Testing six moments of three qubits

X, Y, Z are Pauli matrices. Does any state have these means?
  (a) ⟨X₂⟩ = −0.3, ⟨Z₁⟩ = 0.2, ⟨X₁Z₃⟩ = 0, ⟨Z₁X₂⟩ = 1, ⟨Z₂Z₃⟩ = −0.4, ⟨X₁X₂Z₃⟩ = 0
  (b) ⟨X₂⟩ = 1, ⟨Z₁⟩ = −0.8, ⟨X₁Z₃⟩ = 0, ⟨Z₁X₂⟩ = −0.8, ⟨Z₂Z₃⟩ = 0.2, ⟨X₁X₂Z₃⟩ = 0.2
  (c) ⟨X₂⟩ = 0.4, ⟨Z₁⟩ = 0.2, ⟨X₁Z₃⟩ = −0.4, ⟨Z₁X₂⟩ = 0.4, ⟨Z₂Z₃⟩ = 0, ⟨X₁X₂Z₃⟩ = −0.8
  (d) ⟨X₂⟩ = −0.2, ⟨Z₁⟩ = −0.2, ⟨X₁Z₃⟩ = 0.9, ⟨Z₁X₂⟩ = 0.4, ⟨Z₂Z₃⟩ = 0.2, ⟨X₁X₂Z₃⟩ = −0.5

(a) For A = x₁·X₁Z₂ + x₂·iX₁Y₂ + x₃·Y₁Y₂ + x₄·X₁Z₃ + x₅·iY₂Z₃ with real x, every state has ⟨A†A⟩ = xᵀMx ≥ 0. Here Mᵢⱼ is the real part of ⟨Oᵢ†Oⱼ⟩, for the operators O in A:
  M₁₁ = 1; M₁₂ = ⟨X₂⟩; M₁₃ = ⟨Z₁X₂⟩; M₁₄ = ⟨Z₂Z₃⟩; M₁₅ = ⟨X₁X₂Z₃⟩
  M₂₂ = 1; M₂₃ = ⟨Z₁⟩; M₂₄ = 0; M₂₅ = ⟨X₁Z₃⟩
  M₃₃ = 1; M₃₄ = 0; M₃₅ = 0
  M₄₄ = 1; M₄₅ = 0
  M₅₅ = 1
With the given numbers, M = [[1, −0.3, 1, −0.4, 0], [−0.3, 1, 0.2, 0, 0], [1, 0.2, 1, 0, 0], [−0.4, 0, 0, 1, 0], [0, 0, 0, 0, 1]]. No principal 2 × 2 minor is negative. Completing squares,
  10xᵀMx = 10x₅² + (2/5)(−2x₁ + 5x₄)² + (2/5)(5x₁ + x₂ + 5x₃)² + (1/240)(−25x₁ + 48x₂)² − (1009/240)x₁².

The squared forms are independent, so a negative coefficient makes xᵀMx negative for some x, and no state has these means. For example, A = 2X₁Z₂ + iX₁Y₂ − Y₁Y₂ + X₁Z₃ demands 7 + 4⟨X₂⟩ − 4⟨Z₁X₂⟩ + 4⟨Z₂Z₃⟩ − 2⟨Z₁⟩ ≥ 0, but 7 + 4·(−0.3) − 4 + 4·(−0.4) − 2·0.2 = −0.2.

(b) With the given numbers, M = [[1, 1, −0.8, 0.2, 0.2], [1, 1, −0.8, 0, 0], [−0.8, −0.8, 1, 0, 0], [0.2, 0, 0, 1, 0], [0.2, 0, 0, 0, 1]]. Completing squares,
  5xᵀMx = (1/5)(x₁ + 5x₄)² + (1/5)(x₁ + 5x₅)² + (1/5)(5x₁ + 5x₂ − 4x₃)² + (9/5)x₃² − (2/5)x₁².

No state has these means: A = 3X₁Z₂ − 3iX₁Y₂ − X₁Z₃ − iY₂Z₃ demands 20 − 18⟨X₂⟩ − 6⟨Z₂Z₃⟩ − 6⟨X₁X₂Z₃⟩ + 6⟨X₁Z₃⟩ ≥ 0, but 20 − 18 − 6·0.2 − 6·0.2 = −0.4.

(c) With the given numbers, M = [[1, 0.4, 0.4, 0, −0.8], [0.4, 1, 0.2, 0, −0.4], [0.4, 0.2, 1, 0, 0], [0, 0, 0, 1, 0], [−0.8, −0.4, 0, 0, 1]]. Completing squares,
  5xᵀMx = 5x₄² + (1/5)(2x₁ + x₂ + 5x₃)² + (1/5)(−4x₁ − 2x₂ + 5x₅)² + x₁² + 4x₂².

No square has a negative coefficient, which proves nothing by itself. But the means are those of 2|↑↑↓⟩ − |↑↓↑⟩ + |↑↓↓⟩ + 2|↓↓↓⟩ (with Z = 1 on ↑), of squared norm 10.

(d) With the given numbers, M = [[1, −0.2, 0.4, 0.2, −0.5], [−0.2, 1, −0.2, 0, 0.9], [0.4, −0.2, 1, 0, 0], [0.2, 0, 0, 1, 0], [−0.5, 0.9, 0, 0, 1]]. Completing squares,
  10xᵀMx = (2/5)(x₁ + 5x₄)² + (2/5)(2x₁ − x₂ + 5x₃)² + (1/10)(−5x₁ + 9x₂ + 10x₅)² + (11/50)(5x₁ + 3x₂)² − (12/25)x₂².

No state has these means: A = 2X₁Z₂ − 4iX₁Y₂ − 2Y₁Y₂ + 5iY₂Z₃ demands 49 − 16⟨X₂⟩ − 8⟨Z₁X₂⟩ + 20⟨X₁X₂Z₃⟩ + 16⟨Z₁⟩ − 40⟨X₁Z₃⟩ ≥ 0, but 49 − 16·(−0.2) − 8·0.4 + 20·(−0.5) + 16·(−0.2) − 40·0.9 = −0.2.